Confining the equilibrium size of ²Σ⁺ in three electrons on charges 3/2, 1 and 1 (line)

Three electrons move in the continuum around fixed point charges: X(1), X(2) and X(3) lie on a line in that order, with spacing R. In atomic units Ĥ = h₁ + h₂ + h₃ + 1/r₁₂ + 1/r₁₃ + 1/r₂₃ + C/R, with h = −∇²/2 − (3/2)/r_X(1) − 1/r_X(2) − 1/r_X(3). Here C/R is the centres' exact repulsion, so C is 1/1 + (3/2)/1 + (3/2)/2 = 3.25. The point group is C∞v, of whose rotations about the z axis only multiples of 45° are used to sort the states. E(R) is the lowest level in ²Σ⁺ (totally symmetric). Where is its minimum, with the shape held fixed?

Bounds are rounded outwards (lower ones down, upper ones up), and each chord's constant term comes from its rounded slope. Gaps and percentages come from the printed numbers, and the gaps are rounded up.

At each size, h is replaced by certified lower bounds on its levels, and 1/r₁₂ by the smaller (Q r₁₂ Q)⁻¹ on a set Q of orbital pairs. That is Bazley's lower bound on E, and it also gives a ρ below the next level. A normalized ψ of K correlated Gaussians gives the upper bound λ, with residual r = (Ĥ − λ)ψ. For a shift c that makes Ĥ + c positive, (Ĥ − E)(Ĥ − ρ)/(Ĥ + c) ≥ 0. This weighted form of Temple's inequality puts E within the gap μ(ρ + c)/(ρ − λ) of λ, for a certified μ ≥ ⟨r|(Ĥ + c)⁻¹|r⟩, rounded up far enough to cover the rounding of λ. An uncertified scan with a small basis locates the well and guides the choice of sizes. At R = 1.72, where ρ = −2.072 and c = 9.311:

K | λ | weighted gap
16 | −2.327 | 0.0494·7.239/0.255 ≤ 1.403
32 | −2.346 | 0.0202·7.239/0.274 ≤ 0.534
64 | −2.354 | 0.00614·7.239/0.282 ≤ 0.158
128 | −2.3564 | 0.00181·7.239/0.2844 ≤ 0.0461
256 | −2.3570 | 0.000466·7.239/0.2850 ≤ 0.0119

The well's lowest upper bound is U = −2.3570, at R = 1.72. Other sizes, each with its own c, can do with fewer Gaussians where they lie well above that:

R | Bazley | ρ | K | λ | weighted gap | best lower bound L | seconds
0.6 | −1.1575 | −0.996 | 16 | −1.033 | 0.0785·11.688/0.037 ≤ 24.798 | −1.1575 | 18
1.15 | −2.2937 | −1.898 | 256 | −2.2304 | 0.000446·7.676/0.3324 ≤ 0.0103 | −2.2407 | 150
1.45 | −2.3836 | −1.963 | 256 | −2.33805 | 0.000412·7.596/0.37505 ≤ 0.00835 | −2.34640 | 140
1.72 | −2.3977 | −2.072 | 256 | −2.3570 | 0.000466·7.239/0.2850 ≤ 0.0119 | −2.3689 | 120
2.1 | −2.3739 | −2.140 | 256 | −2.3369 | 0.000374·7.513/0.1969 ≤ 0.0143 | −2.3512 | 140
2.5 | −2.3337 | −2.165 | 256 | −2.2970 | 0.000350·7.435/0.1320 ≤ 0.0198 | −2.3168 | 140
3.5 | −2.2361 | −2.152 | 256 | −2.2027 | 0.000324·7.82/0.0507 ≤ 0.0500 | −2.2361 | 140
5.7 | −2.1399 | −2.135 | 16 | −2.118 | no bound | −2.1399 | 27
10 | −2.1280 | −2.128 | 64 | −2.026 | no bound | −2.1280 | 31

Scaling lengths by R turns R²Ĥ into a kinetic energy plus R times a fixed potential, so R²E is concave and lies above its chords. Between sizes a and b, R²(E − U) is therefore at least its own chord less |U|(R − a)(b − R). Give each size with L > U the reach w = R√((L − U)/|U|), rounded down. By Cauchy–Schwarz, E stays above U between two sizes whose reaches add up to more than the step between them:

R | L − U | w | w + next w, against the step
0.6 | 1.1995 | 0.428 | 0.683 > 0.55
1.15 | 0.1163 | 0.255 | 0.3522 > 0.3
1.45 | 0.01060 | 0.0972 | —
1.72 | −0.0119 | no reach | —
2.1 | 0.0058 | 0.104 | 0.43 > 0.4
2.5 | 0.0402 | 0.326 | 1.118 > 1
3.5 | 0.1209 | 0.792 | 2.512 > 2.2
5.7 | 0.2171 | 1.72 | 4.83 > 4.3
10 | 0.2290 | 3.11 | —

For small R, uniting the centres and dropping the electrons' repulsion (1s² 2s, charge 7/2) gives E ≥ −13.78125 + 3.25/R, which is at least 2.46 up to R = 0.2. Its reach there is 0.285, and 0.713 > 0.4 joins it to R = 0.6. Over R ≤ 10, then, E is lowest between R = 1.45 and 2.1 (±18%), which proves a local minimum. The chords there, rounded down to R²E ≥ 6.2095 − 7.6847R and 8.2031 − 8.8438R, keep E above −2.378 and −2.384, so that minimum is in [−2.384, −2.3570]. Reaching R = 10 from there costs at least 0.2290. The minimum is between 0.2320 and 0.259 below separated centres with one 1s electron on a charge 3/2, one 1s electron on a charge 1 and one 1s electron on another charge 1 (−9/8 − 1/2 − 1/2 = −2.125), a depth known to ±5.5%. Other ways of breaking up, or of changing shape, may lie lower. Bazley's bounds alone first exceed U at R = 1.15 and 2.5, going outwards.